Exactly solvable pieces for the spin-1/2 Heisenberg model on a bond-depleted face-centred cubic lattice, J = (1/3, 1, 1/2)

Spins 1/2 sit on an infinite face-centred cubic lattice with 1/3 of its bonds removed. Its 3D cell has four sites (A1 to A4), and A2(−1,0,0) is A2 shifted by (−1,0,0) cells. Each cell's 16 bonds form three symmetry classes:
class 1, J₁ = 1/3: A1–A2, A1–A2(−1,0,0), A1–A2(0,1,0), A1–A2(−1,1,0), A3–A4, A3–A4(1,0,0), A3–A4(0,−1,0), A3–A4(1,−1,0) (making sheets)
class 2, J₂ = 1: A1–A3, A1–A3(−1,1,0), A2–A4(1,0,1), A2–A4(0,−1,1) (making chains)
class 3, J₃ = 1/2: A1–A1(1,0,0), A2–A2(0,1,0), A3–A3(0,1,0), A4–A4(1,0,0) (making chains)
H = Σ J Sᵢ·Sⱼ counts each bond once, with ħ = 1. Bound the ground-state energy per site, e.

Decimal bounds are rounded outwards (lower ones down, upper ones up). Gaps and percentages come from the printed numbers.

Let cₖ be the mean of ⟨S·S⟩ over class k. The classes have 2, 1 and 1 bonds per site, so e = (2/3)c₁ + c₂ + (1/2)c₃. An operator inequality on a small piece, averaged over its symmetry copies, constrains c₁, c₂ and c₃ in any state. Minimizing e under such constraints gives a lower bound. A piece's sites are numbered as listed, and a sum of spins shares its letter with its quantum number.

Single bonds allow −3/4 ≤ c₁, c₂, c₃ ≤ 1/4, so e ≥ −13/8, with the optimum c = (−3/4, −3/4, −3/4).

Stars.
(a) On the four-arm star {A1, A2, A3, A2(−1,0,0), A3(−1,1,0)}, K = S₂+S₃+S₄+S₅ and T = S₁+K give S₁·K = (1/2)T(T+1) − (1/2)K(K+1) − 3/8, with minimum −3/2 at (K, T) = (2, 3/2) (next −1 at (1, 1/2), then 0 at (0, 1/2)). Its bonds 1–2, 1–4 (class 1) and 1–3, 1–5 (class 2) give 2c₁ + 2c₂ ≥ −3/2, which the last optimum's −3 violates.
(b) The four-arm star {A1, A3, A1(1,0,0), A1(−1,0,0), A3(−1,1,0)} has the levels of (a). Its bonds 1–2, 1–5 (class 2) and 1–3, 1–4 (class 3) give 2c₂ + 2c₃ ≥ −3/2, which the last optimum's −3 violates.
(c) On the six-arm star {A1, A2, A3, A2(−1,0,0), A2(0,1,0), A2(−1,1,0), A3(−1,1,0)}, K = S₂+…+S₇ and T = S₁+K give S₁·K = (1/2)T(T+1) − (1/2)K(K+1) − 3/8, with minimum −2 at (K, T) = (3, 5/2) (next −3/2 at (2, 3/2), then −1 at (1, 1/2)). Its bonds 1–2, 1–4, 1–5, 1–6 (class 1) and 1–3, 1–7 (class 2) give 4c₁ + 2c₂ ≥ −2, which the last optimum's −9/2 violates.
By (a), (b) and (c), e = (1/6)(2c₁ + 2c₂) + (1/4)(2c₂ + 2c₃) + (1/12)(4c₁ + 2c₂) ≥ −1/4 − 3/8 − 1/6 = −19/24, now at c = (−1/4, −1/2, −1/4).

Simplices gain nothing, as c = (−1/4, −1/2, −1/4) still satisfies the one inequality kept for these pieces: 2c₁ + c₃ ≥ −3/4, from equal weights on the triangle {A1, A2, A1(1,0,0)}.

Complete multipartite pieces gain nothing, as c = (−1/4, −1/2, −1/4) still satisfies all 4 inequalities kept for these pieces, which aren't listed here.

Pieces with weighted inner bonds.
(d) On the 9-site piece {A1, A3, A3(−1,1,0), A2, A1(1,0,0), A2(0,1,0), A1(−1,0,0), A2(−1,0,0), A2(−1,1,0)}, K = S₄+S₅+S₆, L = S₇+S₈+S₉, M = S₂+S₃+K+L and T = S₁+M give 3S₁·M + S₇·S₈ + S₇·S₉ + S₈·S₉ + S₄·S₅ + S₄·S₆ + S₅·S₆ = (3/2)T(T+1) − (3/2)M(M+1) + (1/2)L(L+1) + (1/2)K(K+1) − 27/8, with minimum −6 at (K, L, M, T) = (1/2, 1/2, 2, 3/2), (1/2, 3/2, 3, 5/2) and (3/2, 3/2, 4, 7/2) (next −9/2), up to swapping like groups of sites. Its eight class-1, two class-2 and four class-3 bonds, counted with their weights, give 16c₁ + 6c₂ + 8c₃ ≥ −6, which the last optimum's −9 violates.
The new optimum also rests on a piece of an earlier kind.
(e) On the two-arm star {A1, A3, A3(−1,1,0)}, K = S₂+S₃ and T = S₁+K give S₁·K = (1/2)T(T+1) − (1/2)K(K+1) − 3/8, with minimum −1 at (K, T) = (1, 1/2) (next 0 at (0, 1/2), then 1/2 at (1, 3/2)). Its two bonds of class 2 give 2c₂ ≥ −1, which the last optimum's −1 just meets.
By (e), (b) and (d), e = (7/24)(2c₂) + (1/12)(2c₂ + 2c₃) + (1/24)(16c₁ + 6c₂ + 8c₃) ≥ −7/24 − 1/8 − 1/4 = −2/3, now at c = (−1/16, −1/2, −1/4).

Trial states give upper bounds.
Put A3 down and A1, A2 and A4 up, reversing with each step along the first or second axis. Then 4 of 8, 4 of 4 and 4 of 4 bonds are antiparallel, so c = (0, −1/4, −1/4) and e ≤ −3/8 = −0.375.
On each antiparallel bond of class 2, with i up and j down, now apply exp(−2iθ SˣᵢSʸⱼ), and write s = sin θ, u = cos θ. These gates commute, and a partner of spin S shortens a site's mean spin by u^(2S). Summing 2S over a site's partners gives m = 2. With g = uᵐ⁻¹, a gated bond's ⟨S·S⟩ is multiplied by gᵢgⱼ + s(gᵢ + gⱼ), and any other's by u^(2S) for each partner that its ends don't share:
  c₁ = 0
  c₂ = −(1/4)u² − (1/2)su
  c₃ = −(1/4)u⁴
At s = 0.4, c ≈ (0, −0.3933, −0.1764) and e ≤ −0.4815.
Or isolate the bonds {A1, A3} and {A2, A4(0,−1,1)}, repeated in every cell. Rotation-averaged ground states make all other bonds vanish. So e ≤ (−2 × 3/4)/4 = −3/8 = −0.375.

Each row keeps the pieces above it, except in the last column. Gaps run from the exact fractions above to the −0.4815 of the gated state, relative to its magnitude.
pieces added | inequalities kept for these pieces (the strongest for each left side) | e ≥ | gap | e ≥ from these and single bonds
single bonds | 6 | −1.6250 | 237% | −1.6250
stars | 18 | −0.7917 | 64% | −0.7917
simplices | 1 | −0.7917 | 64% | −1.1250
complete multipartite pieces | 4 | −0.7917 | 64% | −1.0834
pieces with weighted inner bonds | 51 | −0.6667 | 38% | −0.7008
The last column also rests on:
  2c₁ + 2c₃ ≥ −2, from equal weights on the square {A1, A2, A1(1,0,0), A2(0,1,0)} (opposite corners first)
  2c₁ + 2c₂ ≥ −2, from equal weights on the square {A1, A4, A3, A3(−1,1,0)} (opposite corners first)
  2c₂ + 2c₃ ≥ −2, from equal weights on the square {A1, A3(−1,0,0), A1(−1,0,0), A3(−1,1,0)} (opposite corners first)
  −4c₁ + c₃ ≥ −3/4, from weights 1 (2–3) and −2 (1–2, 1–3) on the triangle {A1, A2, A2(0,1,0)}
  3c₁ + 4c₂ + 2c₃ ≥ −11/4, from weights 2 (1–2, 1–3, 1–4, 1–5) and 1 (4–5) on the 5-site piece {A1, A3, A3(−1,1,0), A2, A1(1,0,0)}
  for simplices, e = c₂ + (1/6)c₃ + (1/3)(2c₁ + c₃) ≥ −3/4 − 1/8 − 1/4 = −9/8
  for complete multipartite pieces, e = (1/24)(2c₁ + 2c₃) + (7/24)(2c₁ + 2c₂) + (5/24)(2c₂ + 2c₃) ≥ −1/12 − 7/12 − 5/12 = −13/12
  for pieces with weighted inner bonds, e = (1/33)c₂ + (1/66)(−4c₁ + c₃) + (8/33)(3c₁ + 4c₂ + 2c₃) ≥ −1/44 − 1/88 − 2/3 = −185/264
Of the inequalities kept in all rows together, 63 aren't printed above, as no bound in the table needs them.

So −0.6667 ≤ e ≤ −0.4815. The gated state leaves slack 0.2134 in (e), 0.3606 in (b) and 2.2290 in (d). Multiplied by 7/24, 1/12 and 1/24, that is 34%, 16% and 50% of the gap of 0.1852. With e ≤ −0.4815, single bonds and the lettered inequalities force −0.328 ≤ c₁ ≤ 0.216; −0.500 ≤ c₂ ≤ −0.182; c₃ ≥ −0.568.

Varying J₃ alone also uses:
  c₂ + 2c₃ ≥ −5/4, from equal weights on the three-arm star {A1, A3, A1(1,0,0), A1(−1,0,0)}
  4c₁ + 4c₂ + c₃ ≥ −11/4, from weights 2 (1–2, 1–3, 1–4, 1–5) and 1 (4–5) on the 5-site piece {A1, A3, A3(−1,1,0), A2, A2(0,1,0)}
  8c₁ + 7c₃ ≥ −15/4, from weights 3 (1–2, 1–3, 1–4, 1–5) and 1 (3–4, 3–5, 4–5) on the 5-site piece {A1, A1(−1,0,0), A2, A1(1,0,0), A2(0,1,0)}
The bound is then a broken line:
J₃ | optimal c | e ≥
0 to 1/6 | (−1/4, −1/2, 1/4) | −2/3 + (1/4)J₃
1/6 to 1/3 | (−3/16, −1/2, 0) | −5/8
1/3 to 13/12 | (−1/16, −1/2, −1/4) | −13/24 − (1/4)J₃
13/12 to 2 | (−1/32, −1/4, −1/2) | −13/48 − (1/2)J₃